The 4pπ level of AlHe¹⁴⁺ at R = 0.5 bohr

An electron in ℝ³ has H = −½Δ − 13/r_A − 2/r_B in atomic units, with A and B fixed 0.5 apart. In ξ = (r_A+r_B)/0.5 and η = (r_B−r_A)/0.5, 4pπ has axial angular momentum m = 1, 2 nodes in ξ and no node in η. We enclose the 4pπ eigenvalue E.

Bounds are rounded outwards (lower ones down, upper ones up). Gaps and percentages come from the printed numbers, unless stated otherwise.

At R = 0 the level is the 4p state of charge 15, at −225/32. At large R, 4pπ becomes A's n = 4 parabolic state with n₁ = 2, n₂ = 0, at −169/32.

With E = −8p², 2r_Ar_B(H−E) splits into
X = −∂(ξ²−1)∂ + 1/(ξ²−1) + p²(ξ²−1) − 7.5ξ on ξ > 1 and Y = −∂(1−η²)∂ + 1/(1−η²) + p²(1−η²) − 5.5η on |η| < 1.
Let α be X's third eigenvalue, and β Y's lowest. Both grow with p, and they cancel at the p of 4pπ. So any p and λ with α ≥ λ ≥ −β prove E ≥ −8p², and the reverse inequalities prove the reverse.

For a lower bound take p = 0.91 and λ = −1.2, and put ν = 7.5/2p = 375/91 and x = 1.82(ξ−1). Expand in Laguerre functions, f = √x e^(−x/2) Σ cₖLₖ⁽¹⁾(x), whose squared norms go as the binomials C(k+1,1). X is the diagonal 3.64(k+1) − ν(ν−1) − 7.5, plus D†D with D = x d/dx + x/2 − 284/91, minus 0.91/(x+3.64). D†D is a sum of squares that link neighbouring k. The last term is −1/4 plus more squares, since f²x/(x+3.64) is the minimum of (f−d)² + xd²/3.64 over a second series d with coefficients dₖ. Dropping the squares that reach k ≥ 5 can only lower X + 1.2. It leaves a diagonal tail ≥ 2.42 and this form, exact in the proof and rounded here:
−15.77c₀² − 24.26c₁² − 25.47c₂² − 19.40c₃² − 6.054c₄² + (2.621c₀ + 2c₁)² + 2(1.621c₁ + 3c₂)² + 3(0.6209c₂ + 4c₃)² + 4(−0.3791c₃ + 5c₄)² + 0.25(c₀ − d₀)² + 0.5(c₁ − d₁)² + 0.75(c₂ − d₂)² + (c₃ − d₃)² + 1.25(c₄ − d₄)² + 0.1374(d₀ − d₁)² + 0.4121(d₁ − d₂)² + 0.8242(d₂ − d₃)² + 1.374(d₃ − d₄)².
Gaussian elimination, here and below on the exact form, gives the pivots 0.387 (d₀), −8.81 (c₀), 1.00 (d₁), −11.7 (c₁), 1.82 (d₂), 2.04 (c₂), 2.74 (d₃), 2.82 (c₃), 1.91 (d₄), 74.7 (c₄). Each negative one counts an eigenvalue under λ, and with 2 negative pivots, α ≥ −1.2.

On series Σ (2l+1)uₗPₗ⁽¹⁾(η) of associated Legendre functions, Y − 1.2 has the form Σ C(l+1,2)[(2l+1)(l²+l−6.7)uₗ² + 5.5(l+2)(uₗ−uₗ₊₁)² + 0.8281(l+2)(l+3)(uₗ−uₗ₊₂)²/(2l+3)]. Dropping the squares that reach l ≥ 5 leaves a tail ≥ 23.3 and this symmetric 4×4 band matrix:
l | diagonal | to l+1 | to l+2 | pivot
1 | 4.387 | −16.5 | −1.987 | 4.39
2 | 79.10 | −66 | −7.098 | 17.0
3 | 455.6 | −165 | – | 138
4 | 1369 | – | – | 1089
With no negative pivot, β ≥ 1.2 and E ≥ −8(0.91)² ≥ −6.625.

For an upper bound keep every square, but set the coefficients with k ≥ 5 or l ≥ 5 to zero, which can only raise α and β. At p = 0.905, λ = −1.3 and ν = 750/181, X + 1.3 gives
−15.86c₀² − 24.47c₁² − 25.85c₂² − 19.98c₃² − 6.881c₄² + (2.644c₀ + 2c₁)² + 2(1.644c₁ + 3c₂)² + 3(0.6436c₂ + 4c₃)² + 4(−0.3564c₃ + 5c₄)² + 5(−1.356c₄)² + 0.25(c₀ − d₀)² + 0.5(c₁ − d₁)² + 0.75(c₂ − d₂)² + (c₃ − d₃)² + 1.25(c₄ − d₄)² + 0.1381(d₀ − d₁)² + 0.4144(d₁ − d₂)² + 0.8287(d₂ − d₃)² + 1.381(d₃ − d₄)² + 2.072d₄²,
with pivots 0.388 (d₀), −8.78 (c₀), 1.00 (d₁), −11.7 (c₁), 1.83 (d₂), 1.98 (c₂), 2.74 (d₃), −0.806 (c₃), 4.15 (d₄), 162 (c₄), so α < −1.3. Y − 1.3 gives Σ C(l+1,2)[(2l+1)(l²+l−6.8)uₗ² + 5.5(l+2)(uₗ−uₗ₊₁)² + 0.819025(l+2)(l+3)(uₗ−uₗ₊₂)²/(2l+3)], which is about −6.6 at (u₁, u₂, u₃, u₄) = (20, 5, 1, 0). So β < 1.3 and E < −6.552.

Keeping N Laguerre and L Legendre terms, and tuning p, gives these bounds on E. The spreads are the distances between the two bounds on α, and on β, at the true p.
N | L | α spread | β spread | lower | upper | gap/(−E) | time
0 | 0 | – | – | −14.6 | none | – | 6 ms
4 | 2 | 1 | 2 | −7.60 | −6.48 | 17% | 9 ms
5 | 4 | 0.0008 | 0.01 | −6.5784 | −6.5732 | 0.079% | 7 ms
5 | 6 | 0.0008 | 4×10⁻⁶ | −6.57377 | −6.57336 | 0.0062% | 9 ms
6 | 6 | 0.0001 | 4×10⁻⁶ | −6.573674 | −6.573616 | 0.00088% | 9 ms
8 | 6 | 4×10⁻⁶ | 4×10⁻⁶ | −6.5736569 | −6.5736530 | 5.9×10⁻⁵% | 8 ms
10 | 8 | 3×10⁻⁷ | 2×10⁻¹⁰ | −6.57365445 | −6.57365431 | 2.1×10⁻⁶% | 10 ms
The first row, with no squares, solves 12p + 3.75/p − 14.0625/p² = 11.25. With long cuts but one whole group of squares omitted, the bound is −10.4 without D†D (58% too low), −8.77 without 5.5(1−η) (33% too low), −6.86 without p²(1−η²) (4.4% too low) and −6.620 without the differences of the dₖ (0.71% too low).

Uncertified, the eigenfunctions of X and Y for 4pπ have ⟨ξ⟩ = 3.323, ⟨ξ²⟩ = 17.48, ⟨η⟩ = 0.435 and ⟨η²⟩ = 0.312. So ⟨1/r_A⟩ = 4(3.323 + 0.435)/(17.48 − 0.312) = 0.876, ⟨1/r_B⟩ = 4(3.323 − 0.435)/(17.48 − 0.312) = 0.673. Their unrounded values give ⟨−½Δ⟩ = 6.16 and, by the virial theorem, dE/dR = 0.84.

Stretching AlHe¹⁴⁺ in 4pπ, cuts that reach a gap of 0.01% before rounding give:
R | p | N | L | E
0.25 | 0.46 | 7 | 4 | [−6.8191, −6.8187]
0.5 | 0.91 | 5 | 5 | [−6.5739, −6.5733]
0.8 | 1.4 | 5 | 6 | [−6.3646, −6.3644]
1.2 | 2.1 | 4 | 7 | [−6.1745, −6.1738]
2 | 3.4 | 4 | 8 | [−5.9431, −5.9427]
4 | 6.7 | 4 | 11 | [−5.6819, −5.6818]